Closed-walk bounds for the Γ-matrix Kitaev model on a bond-depleted simple cubic lattice, K = (1, 3, 3, 3)

Spins 3/2, each with five anticommuting Hermitian matrices Γ that square to 1, sit on an infinite simple cubic lattice with 1/4 of its bonds removed. Its 3D cell has eight sites (A1 to A4, B1 to B4), and A4(1,0,0) is A4 shifted by (1,0,0) cells. Each cell's 18 bonds form four symmetry classes:
class 1, K₁ = 1: A1–A4(1,0,0), A2–A3 (making dimers)
class 2, K₂ = 3: B1–B3, B1–B3(1,0,0), B2–B4, B2–B4(0,−1,0) (making chains)
class 3, K₃ = 3: A1–A4, A1–A4(1,−1,0), A2–A3(1,0,0), A2–A3(0,−1,0) (making chains)
class 4, K₄ = 3: A1–B1, A1–B4(0,−1,−1), A2–B1, A2–B2, A3–B3, A3–B4, A4–B2(−1,0,−1), A4–B3 (making chains)
A site uses a different Γ for each of its bonds in H = Σ K ΓᵢΓⱼ. Bound the ground-state energy per site, e, without assuming a flux sector.

Bounds are rounded outwards (lower ones down, upper ones up), and any percentage after “over” down. Gaps come from the printed bounds.

Kitaev's mapping turns H into free Majorana fermions with conserved bond signs uᵢⱼ = −uⱼᵢ = ±1. For the best signs, e = −⟨|ε|⟩/2, averaged over the eigenvalues ε of Mᵢⱼ = iKuᵢⱼ. Row sums show |ε| ≤ 13. The moments μₙ = ⟨εⁿ⟩ count closed walks, and odd loops cancel against their reverses. Let w₁, w₂, w₃, w₄, w₅, w₆ be the mean product of iu around these loops, from −1 (π flux) to 1:
w₁: A1–A4–B3–B1, four squares a cell
w₂: A2–A3–B3–B1, four squares a cell
w₃: A1–A4–B3–B1–B3(1,0,0)–A4(1,0,0), eight hexagons a cell
w₄: A2–B1–B3–A3–B4–B2, two hexagons a cell
w₅: A1–A4–B3–A3–A2–B1, four hexagons a cell
w₆: A2–A3–A2(0,1,0)–A3(1,1,0)–A2(1,1,0)–A3(1,0,0), two hexagons a cell
With ΣK² = 37 at A1 and 36 at B1,
  μ₂ = 73/2
  μ₄ = 4681/2 + 324w₁ + 108w₂
  μ₆ = 356023/2 + 53460w₁ + 19116w₂ + 2916w₃ + 2187w₄ + 1458w₅ + 243w₆
  μ₈ = 29565433/2 + 6872040w₁ + 2589624w₂ + 707616w₃ + 481140w₄ + 355752w₅ + 59616w₆ + 734832v
where −1 ≤ v ≤ 1 averages the 108 further loops a cell that 8 steps can trace.

Cauchy–Schwarz gives e ≥ −√μ₂/2 ≥ −3.0208. An even polynomial that touches t = |ε| from above at 4 and 8 uses more:
  180224 + 19200t² − 192t⁴ + t⁶ − 110592t = (t − 4)²(t − 8)²(176 + 24t + t²) ≥ 0.
Averaging gives 110592⟨|ε|⟩ ≤ 1219319/2 − 8748w₁ − 1620w₂ + 2916w₃ + 2187w₄ + 1458w₅ + 243w₆, which is at most 1253663/2, at w₁ = −1, w₂ = −1, w₃ = 1, w₄ = 1, w₅ = 1 and w₆ = 1. So e ≥ −1253663/442368 > −2.8340.

For a trial sector, take u = 1 along each bond as listed, but −1 on A1–A4(1,0,0), A1–A4, A3–B3, A3–B4, A2(0,0,1)–A3(0,0,1), B1(0,0,1)–B3(1,0,1), B2(0,0,1)–B4(0,−1,1) and A1(0,0,1)–A4(0,0,1), repeated by (1,1,2), (1,0,0) and (0,1,0). Then w₁ = −1, w₂ = −1, w₃ = 1, w₄ = 1, w₅ = 1 and w₆ = 1, and this sector has μ₄ = 3817/2 and μ₆ = 224479/2. Hölder's inequality gives e ≤ −√(μ₂³/μ₄)/2 ≤ −2.5238, and polynomials under |ε| of degree 8 and 32 give −2.7274 and −2.8006. An uncertified band sum is −2.8023.

Any even polynomial above |ε| on [0, 13] bounds e from below once every loop is given its worst flux. A linear program picks one of each degree, and Sturm's theorem checks it. The last two columns describe the uncertified optimum, and like the gap they use the loop relations.
degree | loop types | e ≥ | with loop relations | relative gap to −2.8006 | touches at t | w₁, w₂, w₃, w₄
2 | 0 | −3.0208 | −3.0208 | 7.9% | 6.0 | –
4 | 2 | −2.9516 | −2.9516 | 5.4% | 5.7, 13.0 | −1, −1
6 | 6 | −2.8315 | −2.8315 | 1.1% | 3.6, 7.8 | −1, −1, 1, 1
8 | 24 | −2.8315 | −2.8270 | 0.94% | 3.5, 7.7, 13.0 | −1, −1, 1, 1
10 | 132 | −2.8315 | −2.8145 | 0.50% | 3.1, 6.8, 8.5 | −0.98, −0.98, 1, 1
The 2748 loop relations at degree 10 are among the linear inequalities that follow when two loops' signs fix that of a third.

The best lower bound is the table's entry for degree 10 with loop relations, from a separate polynomial that isn't printed. So −2.8145 ≤ e ≤ −2.8006. At degree 10 with the loop relations, w₁ ≥ −0.79 would force e ≥ −2.7998, so over 89% of those squares have π flux; and w₂ ≥ −0.54 would force e ≥ −2.8005, so over 77% of those squares have π flux; and w₃ ≤ 0.56 would force e ≥ −2.8005, so over 78% of those hexagons have zero flux. Only w₁, w₂ and w₃ were tested in this way.